# Decoupling the two spins with squares of Cholesky vectors: 6 electrons in 5 orbitals of malononitrile

Malononitrile (C₃H₂N₂, SMILES N#CCC#N, with its heavy atoms numbered from the left). Bond lengths in Å: C3–C4 1.45; C4–N5 1.14. We keep 6 electrons in 5 localized RHF/6-31G* orbitals, and freeze the other 28. Filled in the mean field: 1 = σ(C3–C4), 2 = sp(N5), 3 = π(C4–N5). Empty: 4 = π*(C4–N5), 5 = σ*(C3–C4). The exchange integrals (pq|pq) listed below are rounded up, to keep the repulsion positive.

H = Σ h_pq E_pq + ½ Σ (pq|rs) (E_pq E_rs − δ_qr E_ps), where E_pq = a†_p↑ a_q↑ + a†_p↓ a_q↓. It is defined by these rounded integrals, in millihartree, with h_pq = h_qp and (pq|rs) = (qp|rs) = (rs|pq). Any others are zero.
h11 = −2862, h22 = −2815, h33 = −2707, h44 = −2381, h55 = −1733, h12 = 29, h13 = 2, h14 = 2, h15 = 257, h25 = 41, h34 = 110, h35 = 7, h45 = −2
(11|11) = 725, (11|22) = 245, (11|33) = 378, (11|44) = 425, (11|55) = 668, (22|22) = 765, (22|33) = 481, (22|44) = 506, (22|55) = 241, (33|33) = 535, (33|44) = 534, (33|55) = 367, (44|44) = 564, (44|55) = 411, (55|55) = 673
(12|12) = 1, (13|13) = 19, (14|14) = 32, (15|15) = 152, (23|23) = 39, (24|24) = 58, (25|25) = 4, (34|34) = 153, (35|35) = 13, (45|45) = 26
(11|12) = 9, (11|13) = −1, (11|14) = −1, (11|15) = −22, (11|25) = 12, (11|34) = 118, (11|35) = −1, (11|45) = −2, (22|12) = −5, (22|13) = 1, (22|15) = −42, (22|25) = −32, (22|34) = −167, (22|35) = −1, (33|12) = −5, (33|13) = 1, (33|15) = −82, (33|25) = −13, (33|34) = −32, (33|35) = −2, (33|45) = −1, (44|12) = −5, (44|13) = 1, (44|15) = −95, (44|25) = −13, (44|34) = −22, (44|35) = −2, (44|45) = −2, (55|12) = 9, (55|15) = 7, (55|25) = 12, (55|34) = 110, (55|35) = −1, (55|45) = −2
(12|15) = 6, (12|34) = 1, (13|14) = 23, (13|23) = −3, (13|24) = −4, (13|35) = −13, (13|45) = −20, (14|23) = 1, (14|24) = −11, (14|35) = −18, (14|45) = −27, (15|25) = 7, (15|34) = −36, (15|35) = 1, (23|24) = −43, (23|45) = 3, (24|35) = 5, (24|45) = 5, (25|34) = 13, (34|45) = −1, (35|45) = 17

Proved bounds are rounded outwards, and the gaps between them come from the printed numbers. Means, estimates and other approximate numbers below are rounded one at a time, so a list of them can miss its exact total in the last digit, and one that shows as zero may just be small. The bounds and gains that are used to compare choices come from unrounded coefficients, so a proof with rounded ones can differ from them. Choices that are combined are tuned again together, so their gains do not simply add.

The aim is to bound the lowest energy E of 6 electrons from below. Every level has a state with three electrons of each spin. One spin then has 10 states, against 100 for both together. So the plan is to pay for the repulsion between opposite spins with squares, and to solve what is left for each spin exactly.

## A trial state

H is small enough to diagonalize numerically, so we use the ground state and its energy to choose a short trial state, allowing up to seven configurations and 26 determinants in all. For an upper bound, mix these configurations, where |↑2↓↑↓⟩ means a†_1↑ a†_2↑ a†_2↓ a†_3↓ a†_4↑ a†_5↓ acting on the vacuum, and so on:
φ1 = |22200⟩
φ2 = |22020⟩
φ3 = |02202⟩
φ4 = |↑2↓↑↓⟩ − |↑2↓↓↑⟩ − |↓2↑↑↓⟩ + |↓2↑↓↑⟩
φ5 = |20220⟩
φ6 = |02022⟩
φ7 = |02220⟩
The determinant |22200⟩ has the energy −2·2862 − 2·2815 − 2·2707 + 725 + 765 + 535 + 4·245 + 4·378 + 4·481 − 2·1 − 2·19 − 2·39 = −10445. By the Slater–Condon rules, the lower triangle of ⟨φi|H + 10445|φj⟩ is
φ1: 0
φ2: 153, 905
φ3: 152, 0, 2152
φ4: 108, −8, −8, 5576
φ5: 58, 39, 0, 0, 1309
φ6: 0, 152, 153, 108, 0, 3045
φ7: 32, 19, 26, −44, 1, 13, 2087
Take ψ = 100 φ1 − 16 φ2 − 7 φ3 − 2 φ4 − 4 φ5 + φ6 − φ7. Then ⟨ψ|H + 10445|ψ⟩ = −415296 and ⟨ψ|ψ⟩ = 10339, so E ≤ −10445 − 415296/10339 ≤ −10485.1.

## The repulsion between the spins

For one spin, let δn1 be the occupation of orbital 1 less its value in φ1, let T12 = a†_1 a_2 + a†_2 a_1, and so on, and let X_pq be δn_p for p = q and T_pq for p < q. Then
H = −4233 + H↑ + H↓ + C, with C = Σ (pq|rs) X_pq↑ X_rs↓.
Here H↑ has all the terms that act only on up electrons, along with the mean field of the down electrons in φ1, and likewise H↓. Eliminate δn5, since the δn add up to zero, and factorize C by Cholesky's method, each time taking the largest remaining diagonal element among the T that excite φ1. With the vectors rounded, and their weights lowered to keep the rest positive,
C = 150 L1↑ L1↓ + 135 L2↑ L2↓ + 57 L3↑ L3↓ + 29 L4↑ L4↓ + 3 L5↑ L5↓ + 2 L6↑ L6↓ + C′
L1 = T34 + 0.05 δn1 − 1.81 δn2 − 0.93 δn3 − 0.86 δn4 + 0.01 T12 − 0.24 T15 + 0.08 T25 − 0.01 T45
L2 = T15 − 0.19 δn1 − 0.8 δn2 − 0.85 δn3 − 0.93 δn4 + 0.04 T12 + 0.07 T25 + 0.01 T35
L3 = T24 − 0.07 T13 − 0.19 T14 − 0.74 T23 + 0.09 T35 + 0.09 T45
L4 = T14 − 0.03 δn1 + 0.74 T13 − 0.23 T23 − 0.01 T24 − 0.57 T35 − 0.87 T45
L5 = T35 − 0.08 δn1 + 0.35 δn2 + 0.05 δn3 + 0.08 δn4 − 0.02 T12 − 0.13 T13 − 0.16 T14 − 0.11 T15 − 0.1 T24 − 0.03 T25 + 0.7 T45
L6 = T25 + 0.5 δn1 − 6.18 δn2 − 2.44 δn3 − 2.48 δn4 − 0.21 T12 − 0.01 T14 + 0.18 T15 + 0.42 T34 + 0.08 T45
Exact elimination shows that the matrix of C′ is positive too, so C′ is a sum of more such terms.

## The plain squares

The square (L↑ + L↓)² shows that L↑ L↓ ≥ −½ L↑² − ½ L↓². Using this for every term cancels the repulsion within each spin too, and leaves each spin the one-electron operator
F = −3312 − 630.5 δn1 − 266.5 δn2 − 298.5 δn3 + 132.5 δn4 + 385 δn5 + 28.5 T12 + 3.5 T13 + 0.5 T14 − 7.5 T15 − 20.5 T25 − 23.5 T34 + T35 − 6 T45
Its lowest eigenvalue, rounded down and checked in exact arithmetic, gives Onsager's bound, E ≥ −4233 − 2·3314 = −10861, which is about 375.9 below the upper bound. In φ1, each T_ia from a filled to an empty orbital has ⟨T_ia²⟩ = 1, so these squares have the mean Σ (ia|ia) = 32 + 152 + 58 + 4 + 153 + 13 = 412.

## Squares that nearly vanish

Let A be the anti-Hermitian partner of L, with a†_i a_a − a†_a a_i in place of each such T_ia, and no other terms. Then L + A annihilates φ1. For any w > 0 and any y,
w |L↑ + y A↑ + L↓/4w|² = ½ L↑ L↓ + w |L↑ + y A↑|² + L↓²/16w,
where |B|² = B†B, and the same square with the spins exchanged pays for the other half. The plain square has w = ¼ and y = 0. With y near 1, a larger w lowers φ1 less, but lowers the state that L excites more. Suppose that L has the weight K, and that the state excited by its first T lies Δ above φ1 in F. If nothing else mattered, the best values would be w = √(Δ² + K²)/4K and y = Δ/√(Δ² + K²), and would raise the bound by K + Δ − √(Δ² + K²).

That estimate takes each vector alone, and ignores all other states and terms. The last column is what each really adds to those above it, with every w and y tuned (computed, not proved).

| vector | K | Δ | estimated w | estimated gain | computed gain |
| --- | --- | --- | --- | --- | --- |
| L1 | 150 | 431 | 0.8 | 124.6 | 119.7 |
| L2 | 135 | 1015.5 | 1.9 | 126.1 | 122.2 |
| L3 | 57 | 399 | 1.8 | 52.9 | 63.1 |
| L4 | 29 | 763 | 6.6 | 28.4 | 32.8 |
| L5 | 3 | 683.5 | 57.0 | 3.0 | 3.3 |
| L6 | 2 | 651.5 | 81.4 | 2.0 | 2.3 |

Treat L1, L2, L3, L4, L5 and L6, and keep the plain squares for the rest. Each spin is then left with the matrix F − Σ K (w |L + y A|² + L²/16w − ½ L²). Rounding can spoil the best w and y, so for a proof we tune them three times, with different safety margins, and keep the best rounded set.
Tuning gives (w, y) = (0.61, 0.9) for L1, (w, y) = (1.52, 0.99) for L2, (w, y) = (1, 1.07) for L3, (w, y) = (1.16, 1.03) for L4, (w, y) = (1.66, 1.1) for L5 and (w, y) = (0.66, 1.09) for L6. With one spin's occupations written in a row, the lowest diagonal elements of its matrix are then about
11100: −3142, 11010: −3135, 10110: −3136, 10101: −2851, 01101: −3015, 10011: −3013, 01011: −3122, 00111: −3090
Its lowest eigenvector has a weight of about 0.98 on the mean field, and its lowest eigenvalue is at least −3142.4. So E ≥ −4233 − 2·3142.4 = −10517.8.

The lower bound is at most 32.7 below the upper bound. Evaluating each nonnegative part in ψ shows where that slack lies.

| part | slack |
| --- | --- |
| the squares for L1 | 2.9 |
| the squares for L2 | 1.4 |
| the squares for L3 | 6.3 |
| the squares for L4 | 4.5 |
| the squares for L5 | 0.5 |
| the squares for L6 | 0.5 |
| the plain squares for the rest of C | 14.1 |
| each spin's matrix, above its lowest eigenvalue | 2.5 |

We also tried measuring each X in the squares from a new centre, found by a numerical search. A proof with the new centres raises the bound by only about 1.0, so keep the simpler one.

## Result

So −10517.8 ≤ E ≤ −10485.1 is proved for this Hamiltonian. The window is 32.7 millihartree wide, against the 40.1 by which the upper bound lies below the mean-field determinant. Diagonalizing in floating point gives E ≈ −10485.8, which isn't part of the proof.

# The same method for 6 electrons in 5 orbitals of malononitrile with its C3–C4 bond stretched to 2.45 Å

Malononitrile (C₃H₂N₂, SMILES N#CCC#N, with its heavy atoms numbered from the left), with its C3–C4 bond stretched from 1.45 to 2.45 Å. Bond lengths in Å: C4–N5 1.14. We keep 6 electrons in 5 localized RHF/6-31G* orbitals, and freeze the other 28. Filled in the mean field: 1 = σ(C3–C4), 2 = sp(N5), 3 = π(C4–N5). Empty: 4 = π*(C4–N5), 5 = σ*(C3–C4). The exchange integrals (pq|pq) listed below are rounded up, to keep the repulsion positive.

H = Σ h_pq E_pq + ½ Σ (pq|rs) (E_pq E_rs − δ_qr E_ps), where E_pq = a†_p↑ a_q↑ + a†_p↓ a_q↓. It is defined by these rounded integrals, in millihartree, with h_pq = h_qp and (pq|rs) = (qp|rs) = (rs|pq). Any others are zero.
h11 = −2147, h22 = −2732, h33 = −2575, h44 = −2232, h55 = −1571, h12 = 75, h13 = −1, h14 = 1, h15 = 367, h25 = 90, h34 = 165, h35 = 2, h45 = −3
(11|11) = 503, (11|22) = 227, (11|33) = 336, (11|44) = 380, (11|55) = 432, (22|22) = 754, (22|33) = 483, (22|44) = 494, (22|55) = 193, (33|33) = 536, (33|44) = 529, (33|55) = 261, (44|44) = 556, (44|55) = 291, (55|55) = 518
(12|12) = 3, (13|13) = 20, (14|14) = 39, (15|15) = 135, (23|23) = 41, (24|24) = 57, (25|25) = 10, (34|34) = 152, (35|35) = 8, (45|45) = 16
(11|12) = −2, (11|15) = −79, (11|25) = 16, (11|34) = 97, (22|12) = −15, (22|15) = −51, (22|25) = −60, (22|34) = −168, (22|35) = −1, (33|12) = −17, (33|15) = −97, (33|25) = −24, (33|34) = −41, (33|35) = −1, (44|12) = −18, (44|15) = −116, (44|25) = −23, (44|34) = −21, (44|35) = −1, (55|12) = 9, (55|15) = 49, (55|25) = 28, (55|34) = 62
(12|15) = 13, (12|25) = 2, (13|14) = 26, (13|23) = −3, (13|24) = −5, (13|35) = −11, (13|45) = −16, (14|23) = 2, (14|24) = −13, (14|35) = −15, (14|45) = −24, (15|25) = 12, (15|34) = −39, (23|24) = −44, (23|45) = 3, (24|35) = 4, (24|45) = 3, (25|34) = 21, (35|45) = 9

The aim is to bound the lowest energy E of 6 electrons from below. Every level has a state with three electrons of each spin. One spin then has 10 states, against 100 for both together.

## A trial state

H is small enough to diagonalize numerically, so we use the ground state and its energy to choose a short trial state, allowing up to seven configurations and 26 determinants in all. For an upper bound, mix these configurations, where |↑220↓⟩ means a†_1↑ a†_2↑ a†_2↓ a†_3↑ a†_3↓ a†_5↓ acting on the vacuum, and so on:
φ1 = |22200⟩
φ2 = |22020⟩
φ3 = |02202⟩
φ4 = |↑2↓↑↓⟩ − |↑2↓↓↑⟩ − |↓2↑↑↓⟩ + |↓2↑↓↑⟩
φ5 = |↑220↓⟩ − |↓220↑⟩
φ6 = |02022⟩
φ7 = |20220⟩
The determinant |22200⟩ has the energy −2·2147 − 2·2732 − 2·2575 + 503 + 754 + 536 + 4·227 + 4·336 + 4·483 − 2·3 − 2·20 − 2·41 = −9059. By the Slater–Condon rules, the lower triangle of ⟨φi|H + 9059|φj⟩ is
φ1: 0
φ2: 152, 856
φ3: 135, 0, 741
φ4: 108, 14, 14, 2420
φ5: 2, 0, 258, 104, 854
φ6: 0, 135, 152, 108, 0, 1563
φ7: 57, 41, 0, 0, 0, 0, 1304
Take ψ = 100 φ1 − 17 φ2 − 19 φ3 − 4 φ4 + 5 φ5 + 3 φ6 − 4 φ7. Then ⟨ψ|H + 9059|ψ⟩ = −627176 and ⟨ψ|ψ⟩ = 10789, so E ≤ −9059 − 627176/10789 ≤ −9117.1.

## The repulsion between the spins

For one spin, let δn1 be the occupation of orbital 1 less its value in φ1, let T12 = a†_1 a_2 + a†_2 a_1, and so on, and let X_pq be δn_p for p = q and T_pq for p < q. Then
H = −3885 + H↑ + H↓ + C, with C = Σ (pq|rs) X_pq↑ X_rs↓.
Eliminate δn5, since the δn add up to zero, and factorize C by Cholesky's method, each time taking the largest remaining diagonal element among the T that excite φ1. With the vectors rounded, and their weights lowered to keep the rest positive,
C = 150 L1↑ L1↓ + 123 L2↑ L2↓ + 56 L3↑ L3↓ + 35 L4↑ L4↓ + 4 L5↑ L5↓ + 2 L6↑ L6↓ + C′
L1 = T34 + 0.23 δn1 − 1.51 δn2 − 0.68 δn3 − 0.55 δn4 − 0.26 T15 + 0.14 T25
L2 = T15 − 0.95 δn1 − 1.27 δn2 − 1.38 δn3 − 1.49 δn4 + 0.1 T12 + 0.14 T25
L3 = T24 − 0.09 T13 − 0.23 T14 − 0.77 T23 + 0.07 T35 + 0.05 T45
L4 = T14 + 0.69 T13 − 0.22 T23 − 0.39 T35 − 0.65 T45
L5 = T25 − 0.1 δn1 − 7.4 δn2 − 3 δn3 − 2.97 δn4 + 0.06 T12 + 0.05 T15
L6 = T35 − 0.42 δn2 − 0.42 δn3 − 0.42 δn4 − 0.51 T13 − 0.19 T14 + 0.01 T23 + 0.03 T24 − 0.03 T45
Exact elimination shows that the matrix of C′ is positive too, so C′ is a sum of more such terms.

## The plain squares

The square (L↑ + L↓)² shows that L↑ L↓ ≥ −½ L↑² − ½ L↓². Using this for every term cancels the repulsion within each spin too, and leaves each spin the one-electron operator
F = −2787.5 − 365 δn1 − 236.5 δn2 − 243.5 δn3 + 164 δn4 − 142.5 δn5 + 17.5 T12 − T13 + T14 − 55.5 T15 − 38 T25 − 23.5 T34 − 1.5 T35 − 3 T45
Its lowest eigenvalue, rounded down and checked in exact arithmetic, gives Onsager's bound, E ≥ −3885 − 2·2815.9 = −9516.8, which is about 399.7 below the upper bound. In φ1, each T_ia from a filled to an empty orbital has ⟨T_ia²⟩ = 1, so these squares have the mean Σ (ia|ia) = 39 + 135 + 57 + 10 + 152 + 8 = 401.

## Squares that nearly vanish

The last column is what each really adds to those above it, with every w and y tuned (computed, not proved).

| vector | K | Δ | estimated w | estimated gain | computed gain |
| --- | --- | --- | --- | --- | --- |
| L1 | 150 | 407.5 | 0.7 | 123.3 | 119.3 |
| L2 | 123 | 222.5 | 0.5 | 91.3 | 63.3 |
| L3 | 56 | 400.5 | 1.8 | 52.1 | 39.3 |
| L4 | 35 | 529 | 3.8 | 33.8 | 18.1 |
| L5 | 4 | 94 | 5.9 | 3.9 | 26.4 |
| L6 | 2 | 101 | 12.6 | 2.0 | 1.1 |

Treat L1, L2, L3, L4 and L5, and keep the plain squares for the rest.
Tuning gives (w, y) = (0.37, 1.01) for L1, (w, y) = (0.29, 0.81) for L2, (w, y) = (0.48, 1.11) for L3, (w, y) = (0.47, 0.91) for L4 and (w, y) = (0.3, 3.21) for L5. With one spin's occupations written in a row, the lowest diagonal elements of its matrix are then about
11100: −2668, 11010: −2528, 10110: −2458, 11001: −2671, 10101: −2677, 01101: −2593, 10011: −2613, 01011: −2490
Its lowest eigenvector has a weight of about 0.06 on the mean field, and its lowest eigenvalue is at least −2683.1. So E ≥ −3885 − 2·2683.1 = −9251.2.

The lower bound is at most 134.1 below the upper bound.

| part | slack |
| --- | --- |
| the squares for L1 | 15.3 |
| the squares for L2 | 30.2 |
| the squares for L3 | 13.4 |
| the squares for L4 | 9.1 |
| the squares for L5 | 13.1 |
| the plain squares for the rest of C | 12.8 |
| each spin's matrix, above its lowest eigenvalue | 40.1 |
| rounding of the total and of the rows above | 0.1 |

## Recentring

Each spin can now move away from the mean field without paying for the repulsion between the two spins' displacements. To make it pay, measure each X from a new centre x. Then
C = Σ (pq|rs) [(X↑ − x)_pq (X↓ − x)_rs + x_pq (X↑ + X↓ − x)_rs].
Treat the first term as before, with the same A, and give each spin its own linear term and half of the constant. The best centres are the means of the X in the lowest state, or mixture of states, that results.

In the present eigenvector, the largest means are about −0.87 for δn2, 0.94 for δn5 and −0.48 for T12. With every vector treated, and the centres tuned to suit, going back to the plain square would lose about 1.1 for L6 (computed, not proved). So treat the same vectors as before. For that choice, a numerical search leads to the centres −0.06 for δn1, −0.05 for δn2, −0.04 for δn3, 0.03 for δn4, 0.12 for δn5, −0.06 for T12, 0.05 for T13, −0.02 for T15, 0.03 for T23, 0.02 for T24, 0.06 for T25, −0.05 for T34, 0.08 for T35 and 0.01 for T45.
Tuning gives (w, y) = (0.49, 0.84) for L1, (w, y) = (0.41, 0.87) for L2, (w, y) = (0.71, 0.97) for L3, (w, y) = (0.84, 1.06) for L4 and (w, y) = (0.3, 1.23) for L5. With one spin's occupations written in a row, the lowest diagonal elements of its matrix are then about
11100: −2647, 11010: −2550, 11001: −2638, 10101: −2609, 01101: −2626, 10011: −2607, 01011: −2616, 00111: −2548
Its lowest eigenvector has a weight of about 0.94 on the mean field, and its lowest eigenvalue is at least −2648.7. So E ≥ −3885 − 2·2648.7 = −9182.4.

The lower bound is at most 65.3 below the upper bound.

| part | slack |
| --- | --- |
| the squares for L1 | 8.6 |
| the squares for L2 | 14.4 |
| the squares for L3 | 8.5 |
| the squares for L4 | 6.2 |
| the squares for L5 | 3.6 |
| the plain squares for the rest of C | 13.6 |
| each spin's matrix, above its lowest eigenvalue | 10.4 |

## Result

So −9182.4 ≤ E ≤ −9117.1 is proved for this Hamiltonian. The window is 65.3 millihartree wide, against the 58.1 by which the upper bound lies below the mean-field determinant. Diagonalizing in floating point gives E ≈ −9121.4, which isn't part of the proof.

# The same method for 6 electrons in 5 orbitals of malononitrile with its C3–C4 bond stretched to 3.60 Å

Malononitrile (C₃H₂N₂, SMILES N#CCC#N, with its heavy atoms numbered from the left), with its C3–C4 bond stretched from 1.45 to 3.60 Å. Bond lengths in Å: C4–N5 1.14. We keep 6 electrons in 5 localized RHF/6-31G* orbitals, and freeze the other 28. Filled in the mean field: 1 = σ(C3–C4), 2 = sp(N5), 3 = π(C4–N5). Empty: 4 = π*(C4–N5), 5 = σ*(C3–C4). The exchange integrals (pq|pq) listed below are rounded up, to keep the repulsion positive.

H = Σ h_pq E_pq + ½ Σ (pq|rs) (E_pq E_rs − δ_qr E_ps), where E_pq = a†_p↑ a_q↑ + a†_p↓ a_q↓. It is defined by these rounded integrals, in millihartree, with h_pq = h_qp and (pq|rs) = (qp|rs) = (rs|pq). Any others are zero.
h11 = −2007, h22 = −2660, h33 = −2515, h44 = −2157, h55 = −1220, h12 = 107, h13 = −2, h14 = 1, h15 = 402, h23 = −1, h25 = 162, h34 = 167, h35 = −2
(11|11) = 476, (11|22) = 228, (11|33) = 337, (11|44) = 390, (11|55) = 301, (22|22) = 738, (22|33) = 482, (22|44) = 481, (22|55) = 158, (33|33) = 536, (33|44) = 526, (33|55) = 190, (44|44) = 554, (44|55) = 210, (55|55) = 469
(12|12) = 4, (13|13) = 23, (14|14) = 47, (15|15) = 110, (23|23) = 42, (24|24) = 54, (25|25) = 17, (34|34) = 149, (35|35) = 5, (45|45) = 10
(11|12) = −12, (11|15) = −112, (11|25) = 6, (11|34) = 98, (22|12) = −22, (22|13) = 1, (22|15) = −51, (22|25) = −81, (22|34) = −165, (22|35) = 1, (33|12) = −24, (33|13) = 1, (33|15) = −95, (33|25) = −40, (33|34) = −46, (33|35) = 1, (44|12) = −26, (44|13) = 1, (44|15) = −117, (44|25) = −38, (44|34) = −15, (44|35) = 1, (55|12) = 13, (55|15) = 76, (55|25) = 38, (55|34) = 32, (55|35) = −1
(12|15) = 15, (12|25) = 5, (13|14) = 31, (13|23) = −3, (13|24) = −5, (13|35) = −8, (13|45) = −13, (14|23) = 2, (14|24) = −14, (14|35) = −12, (14|45) = −20, (15|25) = 18, (15|34) = −37, (23|24) = −44, (23|35) = −1, (23|45) = 3, (24|35) = 4, (24|45) = 1, (25|34) = 25, (35|45) = 5

The aim is to bound the lowest energy E of 6 electrons from below. Every level has a state with three electrons of each spin. One spin then has 10 states, against 100 for both together.

## A trial state

H is small enough to diagonalize numerically, so we use the ground state and its energy to choose a short trial state, allowing up to seven configurations and 26 determinants in all. For an upper bound, mix these configurations, where |↑220↓⟩ means a†_1↑ a†_2↑ a†_2↓ a†_3↑ a†_3↓ a†_5↓ acting on the vacuum, and so on:
φ1 = |22200⟩
φ2 = |22020⟩
φ3 = |02202⟩
φ4 = |↑220↓⟩ − |↓220↑⟩
φ5 = |↑2↓↑↓⟩ − |↑2↓↓↑⟩ − |↓2↑↑↓⟩ + |↓2↑↓↑⟩
φ6 = |↑↓202⟩ − |↓↑202⟩
φ7 = |02022⟩
The determinant |22200⟩ has the energy −2·2007 − 2·2660 − 2·2515 + 476 + 738 + 536 + 4·228 + 4·337 + 4·482 − 2·4 − 2·23 − 2·42 = −8564. By the Slater–Condon rules, the lower triangle of ⟨φi|H + 8564|φj⟩ is
φ1: 0
φ2: 149, 870
φ3: 110, 0, 709
φ4: 2, 0, 378, 586
φ5: 98, 22, 22, 184, 1982
φ6: −36, 0, 96, −32, 38, 1556
φ7: 0, 110, 149, 0, 98, 0, 1485
Take ψ = 50 φ1 − 8 φ2 − 11 φ3 + 7 φ4 − 3 φ5 + 2 φ6 + 2 φ7. Then ⟨ψ|H + 8564|ψ⟩ = −155475 and ⟨ψ|ψ⟩ = 2831, so E ≤ −8564 − 155475/2831 ≤ −8618.9.

## The repulsion between the spins

For one spin, let δn1 be the occupation of orbital 1 less its value in φ1, let T12 = a†_1 a_2 + a†_2 a_1, and so on, and let X_pq be δn_p for p = q and T_pq for p < q. Then
H = −3844 + H↑ + H↓ + C, with C = Σ (pq|rs) X_pq↑ X_rs↓.
Eliminate δn5, since the δn add up to zero, and factorize C by Cholesky's method, each time taking the largest remaining diagonal element among the T that excite φ1. With the vectors rounded, and their weights lowered to keep the rest positive,
C = 147 L1↑ L1↓ + 100 L2↑ L2↓ + 53 L3↑ L3↓ + 43 L4↑ L4↓ + 6 L5↑ L5↓ + 2 L6↑ L6↓ + C′
L1 = T34 + 0.44 δn1 − 1.32 δn2 − 0.52 δn3 − 0.32 δn4 − 0.25 T15 + 0.17 T25
L2 = T15 − 1.7 δn1 − 1.74 δn2 − 1.89 δn3 − 2.03 δn4 + 0.15 T12 + 0.24 T25
L3 = T24 − 0.09 T13 − 0.26 T14 − 0.81 T23 + 0.07 T35 + 0.02 T45
L4 = T14 + 0.69 T13 − 0.21 T23 − 0.01 T24 − 0.25 T35 − 0.45 T45
L5 = T25 − 0.31 δn1 − 6.33 δn2 − 2.81 δn3 − 2.76 δn4 + 0.2 T12 + 0.04 T15
L6 = T35 + 0.49 δn1 + 0.97 δn2 + 0.97 δn3 + 0.97 δn4 − 0.12 T13 − 0.14 T14 − 0.12 T23 + 0.09 T24 + 0.04 T45
Exact elimination shows that the matrix of C′ is positive too, so C′ is a sum of more such terms.

## The plain squares

The square (L↑ + L↓)² shows that L↑ L↓ ≥ −½ L↑² − ½ L↓². Using this for every term cancels the repulsion within each spin too, and leaves each spin the one-electron operator
F = −2551 − 255 δn1 − 191.5 δn2 − 182.5 δn3 + 230 δn4 − 227.5 δn5 + 7.5 T12 + 1.5 T13 + T14 − 84.5 T15 − T23 − 54 T25 − 24.5 T34 + 2 T35
Its lowest eigenvalue, rounded down and checked in exact arithmetic, gives Onsager's bound, E ≥ −3844 − 2·2657.2 = −9158.4, which is about 539.5 below the upper bound. In φ1, each T_ia from a filled to an empty orbital has ⟨T_ia²⟩ = 1, so these squares have the mean Σ (ia|ia) = 47 + 110 + 54 + 17 + 149 + 5 = 382.

## Squares that nearly vanish

The last column is what each really adds to those above it, with every w and y tuned (computed, not proved).

| vector | K | Δ | estimated w | estimated gain | computed gain |
| --- | --- | --- | --- | --- | --- |
| L1 | 147 | 412.5 | 0.7 | 121.6 | 114.6 |
| L2 | 100 | 27.5 | 0.3 | 23.8 | 6.4 |
| L3 | 53 | 421.5 | 2.0 | 49.7 | 32.6 |
| L4 | 43 | 485 | 2.8 | 41.1 | 19.9 |
| L5 | 6 | −36 | no room | no room | 2.3 |
| L6 | 2 | −45 | no room | no room | 0.6 |

Treat L1, L3 and L4, and keep the plain squares for the rest.
Tuning gives (w, y) = (0.38, 1.05) for L1, (w, y) = (0.43, 1.1) for L3 and (w, y) = (0.44, 0.88) for L4. With one spin's occupations written in a row, the lowest diagonal elements of its matrix are then about
11100: −2461, 11010: −2325, 11001: −2572, 10101: −2542, 01101: −2471, 10011: −2467, 01011: −2372, 00111: −2264
Its lowest eigenvector has a weight of about 0.27 on the mean field, and its lowest eigenvalue is at least −2574.6. So E ≥ −3844 − 2·2574.6 = −8993.2.

The lower bound is at most 374.3 below the upper bound.

| part | slack |
| --- | --- |
| the squares for L1 | 19.1 |
| the squares for L3 | 17.8 |
| the squares for L4 | 10.2 |
| the plain squares for the rest of C | 126.8 |
| each spin's matrix, above its lowest eigenvalue | 200.4 |

## Recentring

Each spin can now move away from the mean field without paying for the repulsion between the two spins' displacements. To make it pay, measure each X from a new centre x.

In the present eigenvector, the largest means are about 0.72 for δn5, 0.52 for T23 and 0.69 for T25. With every vector treated, and the centres tuned to suit, going back to the plain square would lose about 67.4 for L2, 10.8 for L5 and 1.1 for L6 (computed, not proved). So treat L2 and L5 too. For that choice, a numerical search leads to the centres −0.13 for δn1, −0.05 for δn2, −0.07 for δn3, 0.03 for δn4, 0.22 for δn5, −0.09 for T12, −0.11 for T13, 0.02 for T14, −0.08 for T15, −0.05 for T23, −0.03 for T24, 0.04 for T25, −0.02 for T34, −0.17 for T35 and −0.03 for T45.
Tuning gives (w, y) = (0.48, 0.82) for L1, (w, y) = (0.29, 0.64) for L2, (w, y) = (0.69, 0.97) for L3, (w, y) = (0.67, 1.06) for L4 and (w, y) = (0.31, 1.16) for L5. With one spin's occupations written in a row, the lowest diagonal elements of its matrix are then about
11100: −2437, 11010: −2315, 11001: −2435, 10101: −2410, 01101: −2428, 10011: −2375, 01011: −2388, 00111: −2324
Its lowest eigenvector has a weight of about 0.21 on the mean field, and its lowest eigenvalue is at least −2439.2. So E ≥ −3844 − 2·2439.2 = −8722.4.

The lower bound is at most 103.5 below the upper bound.

| part | slack |
| --- | --- |
| the squares for L1 | 15.5 |
| the squares for L2 | 38.9 |
| the squares for L3 | 11.9 |
| the squares for L4 | 7.8 |
| the squares for L5 | 5.0 |
| the plain squares for the rest of C | 13.4 |
| each spin's matrix, above its lowest eigenvalue | 11.1 |
| rounding of the total and of the rows above | −0.1 |

## Result

So −8722.4 ≤ E ≤ −8618.9 is proved for this Hamiltonian. The window is 103.5 millihartree wide, against the 54.9 by which the upper bound lies below the mean-field determinant. Diagonalizing in floating point gives E ≈ −8628.5, which isn't part of the proof.